Building a superpotential for the cosh potential, one function at a time

In the continuum in three dimensions, H = −∇² + V(r) (ħ = 1, mass ½), with V(r) = 50 cosh(r). Bound the lowest level E with ℓ = 0 and with ℓ = 1 by factorizing H. Errors are relative to the kinetic energy.

Bounds are rounded outwards (lower ones down, upper ones up). Errors come from the printed numbers, unless stated otherwise.

For ℓ = 0 and any φ(r), let A = d/dr − 1/r + φ. On reduced radial functions H = A†A + L, where L = V + φ′ + 2φ/r − φ², so E ≥ inf L (Barta), as A†A ≥ 0. If the solution of Au = 0 has a finite norm and energy, it gives the upper bound ⟨L⟩. Maximizing inf L is a convex problem. Of 27 candidate terms, each step adds the one that does best and can be rounded and proved in interval arithmetic, with near ties going to the shorter formula. A few of the others, picked by rank, are compared with it, using unrounded and uncertified optima. The tables give each step's bounds, L at a few radii, and the time to round and prove the lower bound. Errors are measured from the middle of the node count's interval.

1. Alone, r/√(4 + r²) leaves an error of 6.1%. Using r/(4 + r²) instead would make it 1.7 times as large, and using r e^(−0.25r²) instead would make it 1.8 times as large. With φ = 10.4r/√(4 + r²), L = 50 cosh(r) + 31.2/√(4 + r²) − 108.16r²/(4 + r²) − 10.4r²/(4 + r²)^(3/2) ≥ 64.83, tightest at r ≈ 0.54. Here u = r exp(−10.4√(4 + r²)).
2. Adding r e^(−0.25r²) removes 98% of the error. That gain would be 95% as large with r/(4 + r²), under 1% with 1/√r and under 1% with a constant. With φ = 23r/√(4 + r²) − 6.39r e^(−0.25r²), L = 50 cosh(r) + 69/√(4 + r²) − 529r²/(4 + r²) − 23r²/(4 + r²)^(3/2) − 19.17e^(−0.25r²) + 3.195r²e^(−0.25r²) + 293.94r²e^(−0.25r²)/√(4 + r²) − 40.8321r²e^(−0.5r²) ≥ 65.2963, tightest at r ≈ 0.51. Here u = r exp(−23√(4 + r²) − 12.78e^(−0.25r²)).
3. Adding r/(4 + r²) removes 86% of the error. That gain would be 96% as large with r e^(−4r²), under 1% with 1/√r and under 1% with a constant. With φ = 23.6r/√(4 + r²) − 5.2r e^(−0.25r²) − 5.9911r/(4 + r²), φ′ = 94.4/(4 + r²)^(3/2) + 2.6(r² − 2)e^(−0.25r²) + 5.9911(2 + r)(r − 2)/(4 + r²)² and L ≥ 65.3045, tightest at r ≈ 0.38 and 0.88.
4. Adding r e^(−4r²) removes 58% of the error. That gain would be 70% as large with r/√(0.25 + r²). With φ = 23.3r/√(4 + r²) − 5.73r e^(−0.25r²) − 3.2437r/(4 + r²) − 0.0073r e^(−4r²), φ′ = 93.2/(4 + r²)^(3/2) + 2.865(r² − 2)e^(−0.25r²) + 3.2437(2 + r)(r − 2)/(4 + r²)² + 0.0073(8r² − 1)e^(−4r²) and L ≥ 65.3053, tightest at r ≈ 0, 0.50 and 0.95.
5. Adding r/√(0.25 + r²) removes 40% of the error. That gain would be 99% as large with r/(0.25 + r²). With φ = 23.25r/√(4 + r²) − 5.9r e^(−0.25r²) − 2.54r/(4 + r²) − 0.0211r e^(−4r²) + 0.01664r/√(0.25 + r²), φ′ = 93/(4 + r²)^(3/2) + 2.95(r² − 2)e^(−0.25r²) + 2.54(2 + r)(r − 2)/(4 + r²)² + 0.0211(8r² − 1)e^(−4r²) + 0.03328/(1 + 4r²)^(3/2) and L ≥ 65.30553, tightest at r ≈ 0.27 and 0.59.

A validated node count gives 65.30587319 < E < 65.30587320, with a kinetic energy near 7.80.
step | lower | error | upper | error | L(0.08) | L(0.28) | L(0.48) | L(0.71) | L(1) | time
1 | 64.83 | 6.1% | 65.355 | 0.63% | 65.57 | 65.24 | 64.87 | 65.19 | 68.54 | 20 ms
2 | 65.2963 | 0.12% | 65.3058748 | 0.000021% | 65.3280 | 65.3108 | 65.2966 | 65.3080 | 65.3238 | 40 ms
3 | 65.3045 | 0.018% | 65.3058766 | 0.000044% | 65.3065 | 65.3049 | 65.3049 | 65.3060 | 65.3098 | 90 ms
4 | 65.3053 | 0.0073% | 65.3058744 | 0.000015% | 65.30540 | 65.30568 | 65.30532 | 65.30603 | 65.30584 | 0.2 s
5 | 65.30553 | 0.0044% | 65.30587394 | 9.6×10⁻⁶% | 65.30631 | 65.30553 | 65.30566 | 65.30578 | 65.30566 | 0.2 s

Refitting without one term multiplies the final unrounded error by 600 (r/√(4 + r²)), 26 (r e^(−0.25r²)), 2.8 (r/(4 + r²)), 2.3 (r e^(−4r²)) and 1.7 (r/√(0.25 + r²)). At step 5 the dual optimum (uncertified), the lowest-energy distribution that these terms can't rule out, puts probabilities 0.39, 0.53 and 0.08 at r ≈ 0.275, 0.588 and 0.974. Its ⟨r⟩ ≈ 0.497 and ⟨V⟩ ≈ 57.5 compare with the true 0.495 and 57.5.

For ℓ = 1, L = V + φ′ + 4φ/r − φ².

1. Alone, r/√(4 + r²) leaves an error of 6.0%. Using r/(4 + r²) instead would make it 1.7 times as large, and using r e^(−0.25r²) instead would make it 1.9 times as large. With φ = 11r/√(4 + r²), L = 50 cosh(r) + 55/√(4 + r²) − 121r²/(4 + r²) − 11r²/(4 + r²)^(3/2) ≥ 74.92, tightest at r ≈ 0.73. Here u = r² exp(−11√(4 + r²)).
2. Adding r e^(−0.25r²) removes 99% of the error. That gain would be 91% as large with r/(4 + r²). With φ = 23.1r/√(4 + r²) − 6.397r e^(−0.25r²), L = 50 cosh(r) + 115.5/√(4 + r²) − 533.61r²/(4 + r²) − 23.1r²/(4 + r²)^(3/2) − 31.985e^(−0.25r²) + 3.1985r²e^(−0.25r²) + 295.5414r²e^(−0.25r²)/√(4 + r²) − 40.921609r²e^(−0.5r²) ≥ 75.6983, tightest at r ≈ 0.61 and 1.2. Here u = r² exp(−23.1√(4 + r²) − 12.794e^(−0.25r²)).
3. Adding r/(1 + r²) removes 83% of the error. That gain would be 97% as large with r/√(1 + r²). With φ = 22.8r/√(4 + r²) − 6.1692r e^(−0.25r²) − 0.0896r/(1 + r²), φ′ = 91.2/(4 + r²)^(3/2) + 3.0846(r² − 2)e^(−0.25r²) + 0.0896(1 + r)(r − 1)/(1 + r²)² and L ≥ 75.7058, tightest at r ≈ 0.54 and 0.99.

A validated node count gives 75.7073177 < E < 75.7073179, with a kinetic energy near 13.2.
step | lower | error | upper | error | L(0.2) | L(0.44) | L(0.64) | L(0.88) | L(1) | time
1 | 74.92 | 6.0% | 75.768 | 0.46% | 77.11 | 75.94 | 75.06 | 75.37 | 76.57 | 20 ms
2 | 75.6983 | 0.068% | 75.7073202 | 0.000018% | 75.7481 | 75.7095 | 75.6986 | 75.7127 | 75.7141 | 60 ms
3 | 75.7058 | 0.011% | 75.7073236 | 0.000044% | 75.7064 | 75.7060 | 75.7061 | 75.7066 | 75.7059 | 0.1 s

At step 2 the dual optimum (uncertified), the lowest-energy distribution that these terms can't rule out, puts probabilities 0.92 and 0.08 at r ≈ 0.620 and 1.22. Its ⟨r⟩ ≈ 0.668 and ⟨V⟩ ≈ 62.5 compare with the true 0.655 and 62.5.

These factorizations alone put the excitation energy between 10.3999 and 10.4018.